Handy–Bessis bounds for a planar rotor in the potential −cos φ − 6 cos 2φ

A planar rotor has H = n² + V in units of its rotational constant, with V = −cos φ − 6 cos 2φ and n = −i d/dφ on functions of period 2π. V has a local minimum of −7.00 at φ = 0; a local minimum of −5.00 at φ = π; local maxima of 6.02 at φ ≈ ±1.61. Bound the lowest level, E₀.

Bounds, including derived ones, are rounded outwards (lower ones down, upper ones up). Widths come from the printed numbers.

The lowest state has no node, so cₜ = ∫ψ cos tφ dφ are the moments of a positive measure. For a test function h, (H − E)h = R with
  R = −h″ + (−cos φ − 6 cos 2φ − E)h.
At E = E₀, ∫Rψ dφ = 0. Taking h = cos tφ gives
  −3cₜ₊₂ − 0.5cₜ₊₁ + [t² − E]cₜ − 0.5cₜ₋₁ − 3cₜ₋₂ = 0
With c₀ = 1, in terms of E and c₁,
  c₂ = (−E − c₁)/6
  c₃ = (−6 + E − 23c₁ − 12Ec₁)/36
  c₄ = (−210 − 49E + 12E² − 61c₁ + 24Ec₁)/216
  c₅ = (−438 + 265E − 24E² − 3683c₁ − 1044Ec₁ + 144E²c₁)/1296
  c₆ = (−39666 − 5893E + 2916E² − 144E³ − 5905c₁ + 6816Ec₁ − 432E²c₁)/7776

Their Toeplitz matrix must be positive. Where that fails, some h has R > 0, which the integral above forbids at E₀. At E = −5,
  h = 1.95 − 2 cos φ + cos 2φ
  h″ = 2 cos φ − 4 cos 2φ
  R = 7.75 − 8.45 cos φ − 1.7 cos 2φ + 5.5 cos 3φ − 3 cos 4φ
R is positive, with minimum 0.10 at φ = 0. As h > 0 too, the local energy E + R/h exceeds E, and E₀ > −5 (Barta).
At E = −3.76,
  h = 56.6 + 21.2 cos φ + 55 cos 2φ + 5 cos 3φ + 10 cos 4φ + cos 6φ
  h″ = −21.2 cos φ − 220 cos 2φ − 45 cos 3φ − 160 cos 4φ − 36 cos 6φ
  R = 37.216 − 61.788 cos φ + 44.1 cos 2φ − 32.3 cos 3φ + 27.1 cos 4φ − 20.5 cos 5φ + 9.76 cos 6φ − 0.5 cos 7φ − 3 cos 8φ
R is positive, with minimum 0.088 at φ = 0. Also h > 0, so E₀ > −3.76.
At E = −3,
  h = 35 − 98 cos φ + 22 cos 2φ − 20 cos 3φ − cos 4φ
  h″ = 98 cos φ − 88 cos 2φ + 180 cos 3φ + 16 cos 4φ
  R = 88 − 84 cos φ + 6 cos 2φ + 43.5 cos 3φ − 75 cos 4φ + 60.5 cos 5φ + 3 cos 6φ
R is positive, with minimum 0.31 at φ ≈ ±0.513. Here h changes sign at φ ≈ ±1.17. Kept only where h < 0, so that hR < 0, the test function is a trial state of energy below E, so E₀ < −3.
At E = −3.69,
  h = −26.7 − 100 cos φ − 30 cos 2φ − 25 cos 3φ − 6 cos 4φ − 2 cos 5φ − cos 6φ
  h″ = 100 cos φ + 120 cos 2φ + 225 cos 3φ + 96 cos 4φ + 50 cos 5φ + 36 cos 6φ
  R = 41.477 − 52.3 cos φ + 10 cos 2φ + 6.75 cos 3φ − 11.64 cos 4φ + 21.12 cos 5φ − 20.69 cos 6φ + 6.5 cos 7φ + 3 cos 8φ
R is positive, with minimum 0.22 at φ ≈ ±0.353. Here h changes sign at φ ≈ ±1.62, so E₀ < −3.69.
The table has the best bounds found as more moments are used, each with an exactly checked h. Diagonalization guides the search for E. The interval's width is relative to the first excitation energy, E₁ − E₀ ≈ 1.83.

moments up to | largest parity block | E₀ | width | seconds
harmonic 2 | 2 | [−7.01, 6.04] | 7.1 | 0.04
harmonic 4 | 3 | [−4.82, 0.21] | 2.7 | 0.04
harmonic 6 | 4 | [−3.95, −3.09] | 0.47 | 0.03
harmonic 8 | 5 | [−3.753, −3.700] | 0.029 | 0.05
harmonic 10 | 6 | [−3.7294, −3.7267] | 0.0015 | 0.04
harmonic 12 | 7 | [−3.728124, −3.728034] | 4.9×10⁻⁵ | 0.05
harmonic 14 | 8 | [−3.7280802, −3.7280781] | 1.1×10⁻⁶ | 0.05
harmonic 16 | 9 | [−3.72807915, −3.72807911] | 2.2×10⁻⁸ | 0.06

Perturbation theory about the free rotor multiplies its lowest state by 1 + h₁ + h₂ + …, with
  h₁ = cos φ + 1.5 cos 2φ
  h₂ = (360 cos φ + 12 cos 2φ + 40 cos 3φ + 27 cos 4φ)/96
Its partial sums, of the terms as rounded, compare with the best bounds on E₀ as follows.

order | energy term | sum | (sum − nearer bound)/(E₁ − E₀)
0 and 1 | 0 | 0 | 2.0
2 | −5 | −5.0000 | −0.70
3 | −2.25 | −7.2500 | −1.9
4 | −45/128 ≈ −0.3516 | −7.6016 | −2.1
5 | −1099/384 ≈ −2.8620 | −10.4636 | −3.7
6 | ≈ 6.7015 | −3.7621 | −0.019

Let E* be the lowest level for V = −cos φ − 3 cos 2φ. With test functions h,
  R = −h″ + (−cos φ − 3 cos 2φ − E)h
  −1.5cₜ₊₂ − 0.5cₜ₊₁ + [t² − E]cₜ − 0.5cₜ₋₁ − 1.5cₜ₋₂ = 0
  c₂ = (−E − c₁)/3
  c₃ = (−3 + E − 2c₁ − 6Ec₁)/9
  c₄ = (−24 − 25E + 6E² − 31c₁ + 12Ec₁)/27
At E = −1.9,
  h = 15.5 + 10 cos 2φ + cos 4φ
  h″ = −40 cos 2φ − 16 cos 4φ
  R = 14.45 − 20.5 cos φ + 11 cos 2φ − 5.5 cos 3φ + 2.9 cos 4φ − 0.5 cos 5φ − 1.5 cos 6φ
R is positive, with minimum 0.35 at φ = 0. Also h > 0, so E* > −1.9.
At E = −1.708,
  h = −275.2 − 404 cos φ − 190 cos 2φ − 67 cos 3φ − 18 cos 4φ − 4 cos 5φ − cos 6φ
  h″ = 404 cos φ + 760 cos 2φ + 603 cos 3φ + 288 cos 4φ + 100 cos 5φ + 36 cos 6φ
  R = 16.9584 − 17.332 cos φ + 3.58 cos 2φ − 1.436 cos 3φ + 3.256 cos 4φ + 3.168 cos 5φ − 8.708 cos 6φ + 6.5 cos 7φ + 1.5 cos 8φ
R is positive, with minimum 0.35 at φ ≈ ±0.405. Here h < 0, so the local energy E + R/h is below E, and E* < −1.708.
Moments up to harmonic 16 put E* in [−1.71774066, −1.71774065], and E* − E₀ in [2.01033845, 2.01033850].